Staging in an intercalation compound, with V₂, V₃, V₄ and μ

Each gallery of an infinite layered host is empty or full, n = 0 or 1, and full galleries must be at least 2 apart. The energy is the sum over i of w = V₂nᵢ₋₂nᵢ + V₃nᵢ₋₃nᵢ + V₄nᵢ₋₄nᵢ − μnᵢ. Bound the least energy per gallery, E₀, over all sequences, for (V₂, V₃, V₄, μ) = (4, 3, −2, 4), (−3, 4, 3, 2) and (2, 1, −1, 1).

A sequence is a walk v → v′ on 8 states, the last four symbols, and w(x) is the cost of appending x, with × if that is forbidden. For any function u, u(v′) − u(v) telescopes, so E₀ ≥ min [w + u(v′) − u(v)] over all steps. Any cycle's mean cost is an upper bound, and the best u reaches the minimum mean cycle.

For (4, 3, −2, 4), no step is cheaper than appending 1 to 1000, so E₀ ≥ −2 − 4 = −6. Let fₖ(v) = min [w + fₖ₋₁(v′)], with f₀ = 0, be the least cost of k steps from v.

v | w(0) | w(1) | f₁ | f₂ | f₃ | f₄
0000 | 0 | −4 | −4 | −4 | −4 | −5
0001 | 0 | × | 0 | 0 | −1 | −6
0010 | 0 | 0 | 0 | −1 | −6 | −6
0100 | 0 | −1 | −1 | −6 | −6 | −6
0101 | 0 | × | 0 | −2 | −2 | −6
1000 | 0 | −6 | −6 | −6 | −6 | −7
1001 | 0 | × | 0 | 0 | −1 | −6
1010 | 0 | −2 | −2 | −2 | −6 | −6

Cutting the walk into free pieces of k steps gives E₀ ≥ min fₖ/k = −6, −3, −2, −7/4. Karp's algorithm finds the cycle (0001), which gives E₀ ≤ −3/2, leaving gaps of 300%, 100%, 33%, 17%. Gaps are relative to the full range of the energy per gallery, from the minimum to the maximum mean cycle, 3/2. Take u = min [fₖ + (3/2)k] over k = 0 to 4. Then no excess Δ = w + u(v′) − u(v) + 3/2 is negative:

v | u | Δ(0) | Δ(1)
0000 | −5/2 | 3/2 | 0
0001 | 0 | 0 | ×
0010 | −3/2 | 0 | 3
0100 | −3 | 0 | 7/2
0101 | 0 | 0 | ×
1000 | −9/2 | 7/2 | 0
1001 | 0 | 0 | ×
1010 | −3/2 | 0 | 1

Δ vanishes along 0001 → 0010 → 0100 → 1000 → 0001, which repeats (0001), which is stage 4, so E₀ = (V₄ − μ)/4 = −3/2. No other cycle ties. A cheapest fault, …(0001) 010001 (0001)…, pays 3 on 0010 → 0101. Now vary μ alone. As E₀ is concave, certificates at the crossings and limits (not shown) prove the whole table.

a ground state | E₀ | range
(0) | 0 | μ ≤ −2
(0001) | (−2 − μ)/4 | −2 ≤ μ ≤ 6
(01) | (2 − μ)/2 | μ ≥ 6

For (−3, 4, 3, 2), no step is cheaper than appending 1 to 0010, so E₀ ≥ −3 − 2 = −5.

v | w(0) | w(1) | f₁ | f₂ | f₃ | f₄ | f₅
0000 | 0 | −2 | −2 | −2 | −7 | −7 | −9
0001 | 0 | × | 0 | −5 | −5 | −7 | −7
0010 | 0 | −5 | −5 | −5 | −7 | −7 | −9
0100 | 0 | 2 | 0 | 0 | −3 | −4 | −7
0101 | 0 | × | 0 | −2 | −2 | −4 | −4
1000 | 0 | 1 | 0 | −2 | −4 | −7 | −7
1001 | 0 | × | 0 | −5 | −5 | −7 | −7
1010 | 0 | −2 | −2 | −2 | −4 | −4 | −6

So E₀ ≥ min fₖ/k = −5, −5/2, −7/3, −7/4, −9/5. Karp's algorithm finds the cycle (01), which gives E₀ ≤ −1, leaving gaps of 240%, 90%, 80%, 45%, 48%. Gaps are relative to the full range, 5/3. Take u = min [fₖ + k] over k = 0 to 5. Then no excess Δ = w + u(v′) − u(v) + 1 is negative:

v | u | Δ(0) | Δ(1)
0000 | −4 | 1 | 0
0001 | −3 | 0 | ×
0010 | −4 | 3 | 0
0100 | −2 | 0 | 2
0101 | 0 | 0 | ×
1000 | −3 | 0 | 2
1001 | −3 | 0 | ×
1010 | −1 | 0 | 0

Δ vanishes along 0101 → 1010 → 0101, which repeats (01), which is stage 2, so E₀ = (V₂ + V₄ − μ)/2 = −1. Other cycles, such as (0000101), have no excess either. In all, 8 steps on 7 states lie on such cycles. The largest eigenvalue of their adjacency matrix is the root 1.1907 of x⁷ − x⁵ − 1, whose logarithm, 0.175, is the residual entropy per gallery. Now vary μ alone.

a ground state | E₀ | range
(0) | 0 | μ ≤ −3/2
(0000101) | (−3 − 2μ)/7 | −3/2 ≤ μ ≤ 2
(01) | −μ/2 | μ ≥ 2

For (2, 1, −1, 1), no step is cheaper than appending 1 to 1000, so E₀ ≥ −1 − 1 = −2.

v | w(0) | w(1) | f₁ | f₂ | f₃ | f₄
0000 | 0 | −1 | −1 | −1 | −1 | −1
0001 | 0 | × | 0 | 0 | 0 | −2
0010 | 0 | 1 | 0 | 0 | −2 | −2
0100 | 0 | 0 | 0 | −2 | −2 | −2
0101 | 0 | × | 0 | 0 | 0 | −2
1000 | 0 | −2 | −2 | −2 | −2 | −2
1001 | 0 | × | 0 | 0 | 0 | −2
1010 | 0 | 0 | 0 | 0 | −2 | −2

So E₀ ≥ min fₖ/k = −2, −1, −2/3, −1/2. Karp's algorithm finds the cycle (0001), which gives E₀ ≤ −1/2, leaving gaps of 214%, 71%, 24%, 0. Gaps are relative to the full range, 7/10. Take u = min [fₖ + (1/2)k] over k = 0 to 4. Then no excess Δ = w + u(v′) − u(v) + 1/2 is negative:

v | u | Δ(0) | Δ(1)
0000 | −1/2 | 1/2 | 0
0001 | 0 | 0 | ×
0010 | −1/2 | 0 | 2
0100 | −1 | 0 | 3/2
0101 | 0 | 0 | ×
1000 | −3/2 | 3/2 | 0
1001 | 0 | 0 | ×
1010 | −1/2 | 0 | 1

Δ vanishes along 0001 → 0010 → 0100 → 1000 → 0001, which repeats (0001), which is stage 4, so E₀ = (V₄ − μ)/4 = −1/2. No other cycle ties. A cheapest fault, …(0001) 00001 (0001)…, pays 3/2 on 1000 → 0000. Now vary μ alone.

a ground state | E₀ | range
(0) | 0 | μ ≤ −1
(0001) | (−1 − μ)/4 | −1 ≤ μ ≤ 3
(01) | (1 − μ)/2 | μ ≥ 3